Density-matrix bounds for carbonyl sulfide (OCS) as the C–O bond stretches, (8e, 8o)

The model geometry is linear, with these bond lengths in Å: C–O 1.16; C–S 1.56. From there C–O is set to r = 1, 1.16, 1.4, 1.7, 2, 2.3 and 2.9 Å, the pieces moving rigidly. At each point H is the Coulomb Hamiltonian of 8 electrons in the 8 natural orbitals of a ¹A₁ CASSCF/cc-pVDZ solution, with 11 inner orbitals (7 a₁, 2 b₁, 2 b₂) kept full. This finite model is defined by its integrals in double precision, and its lower bounds say nothing about the continuum.

Orbitals at 1.16 Å (C2v labels; main atomic weights):
1 (a₁): σ(C–S); S 3p 44%, C 2s 37%
2 (a₁): σ(C–O); O 2p 62%, C 2p 26%
3 (b₁), 4 (b₂): π(C–O); O 2p 75%, C 2p 21%
5 (b₁), 6 (b₂): π*(C–O, C–S); C 2p 54%, O 2p 21%, non-valence 13%
7 (a₁): σ*(C–O); C 2s 36%, O 2p 20%, C 2p 16%, non-valence 11%
8 (a₁): σ*(C–S); S 3p 42%, C 2p 24%

E(r) is H's lowest singlet eigenvalue, in millihartree (mEh) from −510.286 hartree. The correlation energy will mean its depth below the restricted Hartree–Fock solution of H that is reached from Φ, the closed-shell determinant of these orbitals with most weight in that state. How do the lower bounds hold up along this path, and do MP2 or coupled cluster fall below them?

Energy bounds are rounded outwards (lower ones down, upper ones up), and MP2, CCSD and CCSD(T) energies towards E. The bounds' gaps, and the percentages that follow, come from the printed numbers.

⟨H⟩ is linear in the one- and two-electron density matrices (the moments), so its minimum under conditions that every state obeys is a lower bound, here certified in interval arithmetic. The minimizing moments are called the optimum. With annihilators a, occupations n = a†a and their total N, ⟨B†B⟩ ≥ 0 for any linear combination B of monomials aa (D), a†a† (Q) or a†a (G). For aaa (T1) or a†aa (T2), the three-electron terms cancel in ⟨B†B + BB†⟩ ≥ 0. The moments are spin-invariant, and obey the sum rules ⟨X(N − 8)⟩ = ⟨XS_z⟩ = 0 for X = 1 or a†a.

Full CI gives the trial state Ψ (¹A₁), which is numerically exact, so the gaps below are the lower bounds' own slack.
r | natural occupations | weight of Φ | correlation energy | E ≤
1 Å | 1.99 1.99 1.97 1.97 0.03 0.03 0.01 0.01 | 0.96 | 115 | −64.032
1.16 Å | 1.99 1.98 1.96 1.96 0.04 0.04 0.02 0.01 | 0.94 | 134 | −134.618
1.4 Å | 1.99 1.95 1.94 1.94 0.06 0.06 0.05 0.01 | 0.92 | 159 | −63.780
1.7 Å | 1.99 1.93 1.93 1.91 0.09 0.07 0.07 0.01 | 0.89 | 162 | 65.02
2 Å | 1.99 1.91 1.91 1.85 0.17 0.08 0.08 0.01 | 0.84 | 118 | 159.34
2.3 Å | 1.98 1.85 1.84 1.84 0.32 0.07 0.07 0.01 | 0.77 | 70.9 | 208.42
2.9 Å | 1.99 1.94 1.70 1.70 0.60 0.03 0.03 0.01 | 0.68 | 75.1 | 213.115

Lower bounds, with each gap as a share of the correlation energy:
r | DQ | DQG | DQG+T1 | DQG+T1+T2
1 Å | −621 (484%) | −71.95 (6.9%) | −66.79 (2.4%) | −64.374 (0.30%)
1.16 Å | −843 (529%) | −143.96 (7.0%) | −138.48 (2.9%) | −135.193 (0.43%)
1.4 Å | −1004 (591%) | −76.69 (8.1%) | −70.12 (4.0%) | −64.932 (0.72%)
1.7 Å | −1112 (727%) | 46.75 (11%) | 54.70 (6.4%) | 62.75 (1.4%)
2 Å | −1279 (1219%) | 135.8 (20%) | 144.74 (12%) | 156.14 (2.7%)
2.3 Å | −1574 (2514%) | 186.3 (31%) | 194.65 (19%) | 206.20 (3.1%)
2.9 Å | −1641 (2469%) | 210.42 (3.6%) | 211.677 (1.9%) | 213.068 (0.063%)
mean seconds | 0.1 | 0.2 | 0.4 | 2.2

Next is the DQG optimum, uncertified. An eigenvalue is the least value of a condition's mean square over B with coefficients of norm 1 (– if above −10⁻⁵). At 2.3 Å and 2.9 Å another singlet is so close that the optimum may resemble a mixture of states.
r | DQG gap | largest difference from Ψ's occupations | T1 eigenvalue | T2 eigenvalue | gap closed by T1
1 Å | 7.918 | 0.0031 | −0.0038 | −0.0052 | 65%
1.16 Å | 9.342 | 0.0045 | −0.0052 | −0.0068 | 59%
1.4 Å | 12.91 | 0.0078 | −0.0084 | −0.011 | 51%
1.7 Å | 18.27 | 0.014 | −0.013 | −0.016 | 44%
2 Å | 23.54 | 0.029 | −0.019 | −0.025 | 38%
2.3 Å | 22.12 | 0.057 | −0.013 | −0.035 | 38%
2.9 Å | 2.695 | 0.014 | −0.0048 | −0.014 | 47%

At 1.16 Å, Ψ has the leading weights |22220000⟩ 0.945, |22111100⟩ 0.013, |22022000⟩ 0.0086 (digits are occupations of that point's natural orbitals, in order). The DQG optimum violates T1, for example on orbitals 1 [σ(C–S)], 5 [π*(C–O, C–S)] and 8 [σ*(C–S)]. For B = a₈↑a₅↓a₁↑ (braces are anticommutators), {B†, B} = n₁↑n₅↓n₈↑ + (1−n₁↑)(1−n₅↓)(1−n₈↑) = 1 − n₁↑ − n₅↓ − n₈↑ + n₁↑n₅↓ + n₁↑n₈↑ + n₅↓n₈↑ has the mean 0.0011 in Ψ, but −0.0016 in that optimum. Alone, this inequality gives E ≥ −143.89, closing 0.7% of the gap.

That optimum also violates T2, for example on orbitals 1 [σ(C–S)], 3 [π(C–O)] and 8 [σ*(C–S)]. For B = a†₃↓a₈↑a₁↑, {B†, B} = n₁↑(1−n₃↓)n₈↑ + (1−n₁↑)n₃↓(1−n₈↑) = n₃↓ − n₁↑n₃↓ + n₁↑n₈↑ − n₃↓n₈↑ has the mean 0.0011 in Ψ, but −0.0015 in that optimum. Alone, this inequality gives E ≥ −143.89, closing 0.7% of the gap.

At 2 Å, where the DQG gap is largest in mEh, Ψ has the leading weights |22220000⟩ 0.845, |21211100⟩ 0.031, |22111010⟩ 0.031. The DQG optimum violates T1, for example on orbitals 1 [σ(C–S)], 6 [π*(C–O, C–S)] and 8 [σ*(C–S)]. For B = a₈↑a₆↓a₁↑, {B†, B} = n₁↑n₆↓n₈↑ + (1−n₁↑)(1−n₆↓)(1−n₈↑) = 1 − n₁↑ − n₆↓ − n₈↑ + n₁↑n₆↓ + n₁↑n₈↑ + n₆↓n₈↑ has the mean 0.001 in Ψ, but −0.005 in that optimum. Alone, this inequality gives E ≥ 136.1, closing 1.3% of the gap.

That optimum also violates T2, for example on orbitals 1 [σ(C–S)], 2 [O 2pπ] and 8 [σ*(C–S)]. For B = a†₂↓a₈↑a₁↑, {B†, B} = n₁↑(1−n₂↓)n₈↑ + (1−n₁↑)n₂↓(1−n₈↑) = n₂↓ − n₁↑n₂↓ + n₁↑n₈↑ − n₂↓n₈↑ has the mean 0.002 in Ψ, but −0.003 in that optimum. Alone, this inequality gains next to nothing.

At 2.9 Å, Ψ has the leading weights |22220000⟩ 0.678, |22022000⟩ 0.144, |22202000⟩ 0.144. The DQG optimum violates T1, for example on orbitals 1 [σ(C–S)], 2 [σ on C], 5 [O 2pσ] and 8 [σ*(C–S)]. Take B₁ = a₈↓a₅↑a₂↑ and B₂ = a₈↓a₅↑a₁↑.
rounded mean of | Ψ | DQG
{B₁†, B₁} = n₂↑n₅↑n₈↓ + (1−n₂↑)(1−n₅↑)(1−n₈↓) = 1 − n₂↑ − n₅↑ − n₈↓ + n₂↑n₅↑ + n₂↑n₈↓ + n₅↑n₈↓ | 0.0208 | 0.0051
{B₂†, B₂} = n₁↑n₅↑n₈↓ + (1−n₁↑)(1−n₅↑)(1−n₈↓) | 0.0003 | 0.0002
{B₁†, B₂} = [n₅↑n₈↓ − (1−n₅↑)(1−n₈↓)]a†₂↑a₁↑ = −(1 − n₅↑ − n₈↓)a†₂↑a₁↑ | −0.0016 | −0.0035
In the last column the cross term's size exceeds the Cauchy–Schwarz limit √(0.0051×0.0002) = 0.0010. For B = B₁ + 2B₂, ⟨B†B + BB†⟩ = 0.0051 + 4×0.0002 − 4×0.0035 = −0.0081, against 0.0156 in Ψ. Alone, this 2×2 block gains next to nothing.

MP2, CCSD (iterated from the CISD amplitudes) and CCSD(T) are floating-point values for the same H, on the restricted Hartree–Fock solution that Φ relaxes to. A value below a lower bound is marked with the first rung that shows it. A ? means that the printed bounds do not decide. Unmarked values lie above E.
r | HOMO–LUMO gap (hartree) | MP2 | CCSD | CCSD(T)
1 Å | 1.24 | −58.1 | −63.08 | −63.53
1.16 Å | 1.03 | −132.70 | −132.67 | −133.74
1.4 Å | 0.82 | −66.8 < DQG+T1+T2 | −59.2 | −62.37
1.7 Å | 0.70 | 91.9 | 72.8 | 65.70
2 Å | 0.65 | 222.6 | 165.5 | 160.08
2.3 Å | 0.61 | 253.8 | 208.93 | 208.11 ?
2.9 Å | 0.56 | 262.9 | 213.47 | 213.34
MP2 is below this H's exact energy at 1.4 Å, by at least −64.932 − (−66.8) = 1.868 mEh (1.2% of the correlation energy).

One point's lower bound and another's upper bound enclose E(2.9 Å) − E(1.16 Å), which the trial energies put at 347.733.
conditions | at least | at most | width over that
DQG | 210.42 − (−134.618) = 345.038 | 213.115 − (−143.96) = 357.075 | 3.5%
DQG+T1 | 211.677 − (−134.618) = 346.295 | 213.115 − (−138.48) = 351.595 | 1.5%
DQG+T1+T2 | 213.068 − (−134.618) = 347.686 | 213.115 − (−135.193) = 348.308 | 0.18%
DQG proves that 1.16 Å is the lowest of these points in this orbital space, whereas DQ cannot rule out 1 Å, 1.4 Å, 1.7 Å, 2 Å, 2.3 Å or 2.9 Å.